Stability against breakup of charges (+2, −1, +2, −3) of masses (10, 10, 1, 1)

Four point charges move in continuous three-dimensional space, with H = Σ pᵢ²/2mᵢ + Σᵢ<ⱼ qᵢqⱼ/rᵢⱼ and ħ = 1. Particles 1 to 4 have charges +2, −1, +2, −3 and masses 10, 10, 1, 1. E is the bottom of the spectrum, at zero total momentum. Labels such as 12 name groups of particles. Is there a bound state, and by how much?

All bounds are rounded outwards (lower ones down, upper ones up). Percentages come from the printed numbers and, except the first trial function's, are rounded down.

By the HVZ theorem the continuum starts at the lowest breakup into two fragments. A trial energy proves binding only against lower bounds on those. A fragment with no attraction counts as 0, and a pair with attraction −g/r and ν = 1/mᵢ + 1/mⱼ has −g²/(2ν). Triples are bounded below by a verified local energy (Barta) or by their pairs. Upper bounds come from Gaussians or from their own breakups. Rounded outwards:
12: g = 2, ν = 0.2, energy −10
14: g = 6, ν = 1.1, energy [−16.3637, −16.3636]
23: g = 2, ν = 1.1, energy [−1.8182, −1.8181]
34: g = 6, ν = 2, energy −9
123: [−10.0124, −10.0000], not shown to be below its pair 12
124: [−16.4357, −16.3636], not shown to be below its pair 14
134: [−18.3229, −18.2642], at least 11% below its pair 14
234: [−9.0132, −9.0000], not shown to be below its pair 34

The breakups are:
fragments | their charges | energy
12 + 34 | +1, −1 | −19
134 + 2 | +1, −1 | [−18.3229, −18.2642]
14 + 23 | −1, +1 | [−18.1819, −18.1817]
124 + 3 | −2, +2 | [−16.4357, −16.3636]
123 + 4 | +3, −3 | [−10.0124, −10.0000]
234 + 1 | −2, +2 | [−9.0132, −9.0000]
13 + 24 | +4, −4 | 0
The lowest is 12 + 34. If the lowest breakup has oppositely charged fragments, their 1/r tail binds them. Here every breakup is of that type. So the system is bound whatever a trial function gives.

A first trial function is exp(−Σ aᵢⱼrᵢⱼ²), with a₁₂ = 27, a₁₄ = 1.4, a₂₃ = 0.46, a₃₄ = 1.9 and the rest zero. Its kinetic energy is (3/2)Σaν ≈ (3/2)(27 × 0.2 + 1.4 × 1.1 + 0.46 × 1.1 + 1.9 × 2) ≈ 16.87. Each ⟨1/r⟩ is √(8/(πΩ)), where Ω is the pair's resistance in a network of conductances aᵢⱼ: Ω₁₂ = 0.03664, Ω₁₃ = 0.7947, Ω₁₄ = 0.5665, Ω₂₃ = 0.8047, Ω₂₄ = 0.5878, Ω₃₄ = 0.4461. The potential energy is −2 × 8.337 + 4 × 1.790 − 6 × 2.120 − 2 × 1.779 + 3 × 2.081 − 6 × 2.389 ≈ −33.88. The total, about −17.01, is 10% short of −19.0000.

Sums of such Gaussians, with every aᵢⱼ locally optimized as a random search adds terms, under a growing cap on their widths, give in ball arithmetic the upper bounds U. Margins are relative, and rounded down.
Gaussians | U | margin below −19.0000 | seconds
1 | −17.01 | −10.5% | 0.01
3 | −19.29 | 1.52% | 0.04
8 | −20.90 | 10.0% | 0.2
20 | −21.3627 | 12.4% | 0.5
60 | −21.4922 | 13.1% | 1.5
200 | −21.5050 | 13.1% | 7.3

U first passes −19.0000 with three Gaussians. The system is bound, by at least 2.50. A separate splitting of H into triples gives E ≥ −23.311, so the binding energy is at most 4.32.

In the last trial state (⟨1/r⟩ is rounded so as to raise the energy, and ⟨r⟩ is uncertified):
pairs | qᵢqⱼ | ⟨1/r⟩ | ⟨r⟩ | ⟨r⟩ of the pair alone
12 | −2 | 8.5106 | 0.192 | 0.150
13 | +4 | 2.0110 | 0.647 | –
14 | −6 | 3.7045 | 0.436 | 0.275
23 | −2 | 2.0529 | 0.652 | 0.825
24 | +3 | 2.7984 | 0.492 | –
34 | −6 | 2.6824 | 0.559 | 0.500